A bulk donor with Rashba coupling, in an in-plane Zeeman field

In effective atomic units, H = ½p² + 0.4(σ_xp_y − σ_yp_x) − σ_x − 1/r, with Pauli matrices σ. Enclose E, the lowest level with even parity under x → −x combined with σ_x and odd parity in z, in the 3D continuum.

Bounds are rounded outwards (lower ones down, upper ones up). Gaps and percentages come from the printed numbers.

Without the attraction, H₀ has the lowest band ½p² − √((0.4p_y − 1)² + (0.4p_x)²). At its minimum the spin lies along the field, and the energy is E₀ = −0.4²/2 − 1 = −1.08. Below, a label (m, spin) stands for its normalized projection on the mirror sector.

Absorbing the coupling into a matrix gauge field costs at most (0.16 + 0.16)/2, so the diamagnetic inequality in z > 0 gives E ≥ −0.125 − 0.16 − 1 = −1.285. Giving 0.275p² to the attraction puts its lowest level in this sector, n = 2, at −0.125/0.55. Then the band of H₀ − 0.275p² starts at −0.4²/0.9 − 1 = −53/45. Together, E ≥ −1.4051. From above, the trial function r e^(−λr) with nℓ, m, spin = 2p, 0, ↑ has ⟨H⟩ = 0.5λ² − 0.5λ − 1, and λ = 0.5 gives E ≤ −1.125.

To prove E ≥ ε, show that H − ε has no negative eigenvalue. For a share t of the kinetic energy, write H − ε = [t(p² + λ²)/2 − 1/r] + W. The bracket is diagonal in the Sturmians, which are Coulomb functions with the common exponent λ and ⟨1/r⟩ = 1. Its entries are tλn − 1, with n = radial nodes + ℓ + 1, so only the first few are negative. If W ≥ 0, then W ≥ WP(PWP)⁻¹PW for any projector P (Aronszajn), and with P on a few Sturmians that leaves a finite matrix. For one function φ, with w = ⟨s, Wφ⟩ on each Sturmian s, the determinant changes sign, so that one negative eigenvalue is lifted, if ⟨φ, Wφ⟩ + Σw²/(tλn − 1) < 0. Sturmians left out of a table have w = 0.

Take t = 0.48, λ = 0.8 and ε = −1.32. Then the band of H₀ − 0.24p² starts at −0.4²/1.04 − 1 = −15/13. That is at least ε + tλ²/2 = −1.1664, so W ≥ 0. For the single Sturmian φ with nℓ, m, spin = 2p, 0, ↑,
  Wφ = [0.832/r + 1 + 0.4(σ_xp_y − σ_yp_x) − σ_x]φ.
The table has each operator's element between s and φ at λ = 1. By scaling, w is their sum with the weights 1/0.8 = 1.25, 0.4 and −1/0.8 = −1.25, plus 0.832 for s = φ.
s (nℓ, m, spin) | overlap | σ_xp_y − σ_yp_x | σ_x | w | tλn − 1 | w²/(tλn − 1)
2p, 0, ↑ | 2 | 0 | 2 | 0.8320 | −0.232 | −2.984
3p, 0, ↑ | −1 | 0 | −1 | 0 | 0.152 | 0
3d, 1, ↓ | 0 | −√2 | 0 | −0.5657 | 0.152 | 2.105
The last column and ⟨φ, Wφ⟩ = 0.8320 add up to −0.047 < 0. That lifts the bracket's only negative entry, so E ≥ −1.32.

Now P takes all Sturmians with n ≤ N. The upper bound is Rayleigh–Ritz's in the same shells, with its own λ, and both are checked in interval arithmetic.
N | functions | λ | t | lower | upper | gap/binding | seconds, given λ
2 | 1 | 0.8 | 0.48 | −1.32 | −1.125 | 1.5 | 0.009
3 | 4 | 0.75 | 0.41 | −1.256 | −1.183 | 0.57 | 0.009
4 | 10 | 0.75 | 0.35 | −1.225 | −1.2011 | 0.19 | 0.009
6 | 35 | 0.75 | 0.32 | −1.20920 | −1.20800 | 0.0093 | 0.01
8 | 84 | 0.75 | 0.32 | −1.208482 | −1.208437 | 3.5e-4 | 0.02
11 | 220 | 0.75 | 0.32 | −1.20845807 | −1.20845783 | 1.9e-6 | 0.06
15 | 560 | 0.75 | 0.32 | −1.20845795422 | −1.20845795401 | 1.6e-9 | 0.6
The binding energy obeys 0.12845795401 ≤ E₀ − E ≤ 0.12845795422, and relative gaps use its lower end. The earlier lower bounds fall short of the best upper one by 60% (diamagnetic inequality), 153% (shared kinetic energy) and 87% (one-function projection).

Perturbation theory from −1/8 adds −1 at first order, and −0.16 (ℓ = 2) at second order. Its total, −1.2850, is below the best lower bound by 60% of the binding energy.

Keeping only the lowest angular momenta, at N = 8 and the same λ, with t searched afresh:
max ℓ | its weight in ψ at N = 15 (uncertified) | lower | upper
1 | 0.4814 | −1.32 | −1.125
2 | 0.3443 | −1.251 | −1.184
3 | 0.1285 | −1.223 | −1.2020
4 | 0.0355 | −1.2116 | −1.2068
5 | 0.0082 | −1.20904 | −1.20810

The best Ritz function's moments (uncertified), with the first trial's in brackets, are ⟨1/r⟩ ≈ 0.257 (0.250), ⟨r⟩ ≈ 4.87 (5.00), ⟨σ_xp_y − σ_yp_x⟩ ≈ −0.416 (0) and ⟨σ_x⟩ ≈ 0.997 (1.00).

Other levels, bounded the same way:
sector | level | lower | upper | level − E ≥ | ≤
even mirror parity, even in z | 1 | −1.59725 | −1.59724 | −0.38880 | −0.38878
odd mirror parity, even in z | 1 | −1.21747 | −1.21746 | −0.00902 | −0.00900
odd mirror parity, odd in z | 1 | −1.13918 | −1.13914 | 0.06927 | 0.06932

The sector's lowest level of H + gσ_x is concave in g, and its slope is the mean ⟨σ_x⟩. So the chords between lower bounds at ±g and E ≤ −1.20845795401 enclose that mean.
g | lower at g | lower at −g | mean ≥ | ≤
0.3 | −0.90968542561 | −1.50774209051 | 0.9959 | 0.9977
0.03 | −1.17855079395 | −1.23836987395 | 0.99690 | 0.99707
0.003 | −1.20546701777 | −1.21144893823 | 0.996978 | 0.996995